The order of the low levels of He₂H₂⁴⁺ (square, R = 0.8 bohr)

Two electrons move in the continuum around fixed nuclei: He(1), H(1), He(2) and H(2) go round a square of side R, where R = 0.8. In atomic units Ĥ = h₁ + h₂ + 1/r₁₂, with h = −∇²/2 − 2/r_He(1) − 1/r_H(1) − 2/r_He(2) − 1/r_H(2). Energies omit the nuclear repulsion, 4·2/0.8 + 1/1.1314 + 4/1.1314 ≈ 14.419. The point group is D2h, with He(1) at (0.57, 0, 0), H(1) at (0, 0.57, 0), He(2) at (−0.57, 0, 0) and H(2) at (0, −0.57, 0). Levels are numbered 1¹Ag, 2¹Ag, … in each sector. How much of their order can be proved?

Bounds are rounded outwards (lower ones down, upper ones up). Gaps come from the printed numbers.

The states of h below −0.93 are counted by the eigenvalues above 1 of its Birman–Schwinger kernel. Expanding that in 2024 Sturmians, with a bound on the rest, shows that eigenvalue number 30 is at most 0.955, so there are only 29: 7×ag + 5×b₃u + 5×b₂u + 5×b₁u + 2×b₁g + 2×b₂g + 2×b₃g + au. Gaussian orbitals |i⟩ approximate those, and 3×ag + b₁g + b₂g + b₃g + b₃u + b₁u + b₂u more allow for correlation. Bounds on their residuals prove h ≥ Σ eᵢ|i⟩⟨i| − 0.93(1 − P), where P projects on all 38. These are the main ones used below, with their radius about the centre of charge, their mean inverse distance from each kind of centre (which shows where they sit) and their e:

orbital | √⟨r²⟩ | ⟨1/r_He(1)⟩ | ⟨1/r_H(1)⟩ | e
1ag | 0.716 | 1.66 | 1.46 | −6.931
1b₃u | 0.947 | 1.68 | 1.08 | −4.800
1b₂u | 1.10 | 1.00 | 1.35 | −3.873
1b₁u | 1.26 | 0.91 | 0.90 | −3.308
2ag | 1.8 | 0.73 | 0.71 | −2.667
3ag | 1.6 | 0.88 | 0.84 | −2.287
1b₁g | 1.8 | 0.68 | 0.68 | −2.052
2b₃u | 2.3 | 0.65 | 0.54 | −1.996
1b₂g | 1.9 | 0.65 | 0.60 | −1.961

Without repulsion a configuration has its bare energy, the sum of its e. A state with an electron outside P is only known to lie above −6.931 − 0.93 = −7.861, a ceiling on every bound from these orbitals. Bazley's projection restores part of the repulsion: by Cauchy–Schwarz, 1/r₁₂ is at least the operator that is (Q r₁₂ Q)⁻¹ on a set Q of configurations and 0 elsewhere, so that replacement lowers every level. Here Q holds all 1444 products, and the true Ĥ in the same space gives upper bounds (49 s). Each gap is relative to the level's distance below the one-electron ion at −6.930.

level | leading configuration (uncertified) | its bare energy | lower | upper | gap
1¹Ag | (1ag)² 98% | −6.931 − 6.931 = −13.862 | −12.608 | −12.543 | 1.2%
1³B₃u | 1ag 1b₃u over 99% | −6.931 − 4.800 = −11.731 | −10.881 | −10.865 | 0.41%
1¹B₃u | 1ag 1b₃u 97% | −6.931 − 4.800 = −11.731 | −10.421 | −10.315 | 3.1%
1³B₂u | 1ag 1b₂u 99% | −6.931 − 3.873 = −10.804 | −9.982 | −9.965 | 0.56%
1¹B₂u | 1ag 1b₂u 96% | −6.931 − 3.873 = −10.804 | −9.748 | −9.686 | 2.2%
1³B₁u | 1ag 1b₁u 98% | −6.931 − 3.308 = −10.239 | −9.468 | −9.453 | 0.59%
1¹B₁u | 1ag 1b₁u 96% | −6.931 − 3.308 = −10.239 | −9.331 | −9.291 | 1.7%
1³Ag | 1ag 2ag 98% | −6.931 − 2.667 = −9.598 | −8.998 | −8.988 | 0.49%
2¹Ag | 1ag 2ag 94% | −6.931 − 2.667 = −9.598 | −8.920 | −8.884 | 1.8%
3¹Ag | (1b₃u)² 52% | −4.800 − 4.800 = −9.600 | −8.693 | −8.659 | 2.0%
2³Ag | 1ag 3ag 96% | −6.931 − 2.287 = −9.218 | −8.555 | −8.522 | 2.1%
2³B₃u | 1ag 2b₃u 97% | −6.931 − 1.996 = −8.927 | −8.433 | −8.421 | 0.80%
1¹B₁g | 1ag 1b₁g 90% | −6.931 − 2.052 = −8.983 | −8.406 | −8.383 | 1.6%
4¹Ag | 1ag 3ag 41% | −6.931 − 2.287 = −9.218 | −8.405 | −8.318 | 6.3%
1³B₁g | 1ag 1b₁g 95% | −6.931 − 2.052 = −8.983 | −8.401 | −8.379 | 1.5%
2¹B₃u | 1ag 2b₃u 92% | −6.931 − 1.996 = −8.927 | −8.394 | −8.364 | 2.1%
1³B₂g | 1ag 1b₂g 95% | −6.931 − 1.961 = −8.892 | −8.336 | −8.315 | 1.5%
1¹B₂g | 1ag 1b₂g 94% | −6.931 − 1.961 = −8.892 | −8.332 | −8.309 | 1.7%

The same calculation puts every other level at −8.276 or above, so exactly 10·1 + 8·3 = 34 states lie lower, counting each level's spin and spatial degeneracy. The proved order is 1¹Ag < 1³B₃u < 1¹B₃u < 1³B₂u < 1¹B₂u < 1³B₁u < 1¹B₁u < 1³Ag < 2¹Ag < 3¹Ag < 2³Ag < 2³B₃u < {1¹B₁g, 4¹Ag, 1³B₁g, 2¹B₃u, 1³B₂g, 1¹B₂g}, with chains of overlapping enclosures in braces. Within braces, 1¹B₁g, 1³B₁g and 2¹B₃u lie below 1³B₂g and 1¹B₂g. Repulsion puts 2³B₃u below 1³B₁g, although 1ag 2b₃u starts 0.056 above 1ag 1b₁g.

Separate Temple–Lehmann bounds with correlated Gaussians narrow 1¹Ag to [−12.5482679, −12.5482421], 1³B₃u to [−10.866763, −10.8667251], 1¹B₃u to [−10.3266057, −10.3265223] and 2³B₃u to [−8.42553, −8.42521].

Where one configuration makes up at least half of both a triplet and a singlet of the same symmetry, the best of these enclosures test Hund's rule. The means are those of the pure configuration in each spin:

configuration | levels | ⟨r₁₂⟩ | ⟨1/r₁₂⟩ | singlet − triplet | lower level
1ag 1b₃u | 1³B₃u, 1¹B₃u | 1.29, 0.879 | 0.883, 1.52 | [0.5401194, 0.5402407] | triplet
1ag 1b₂u | 1³B₂u, 1¹B₂u | 1.34, 1.08 | 0.862, 1.21 | [0.217, 0.296] | triplet
1ag 1b₁u | 1³B₁u, 1¹B₁u | 1.43, 1.25 | 0.813, 1.03 | [0.122, 0.177] | triplet
1ag 2ag | 1³Ag, 2¹Ag | 1.82, 1.78 | 0.635, 0.774 | [0.068, 0.114] | triplet
1ag 2b₃u | 2³B₃u, 2¹B₃u | 2.25, 2.24 | 0.529, 0.598 | [0.03121, 0.06153] | triplet
1ag 1b₁g | 1³B₁g, 1¹B₁g | 1.84, 1.83 | 0.642, 0.688 | [−0.027, 0.018] | undecided
1ag 1b₂g | 1³B₂g, 1¹B₂g | 1.92, 1.91 | 0.614, 0.648 | [−0.017, 0.027] | undecided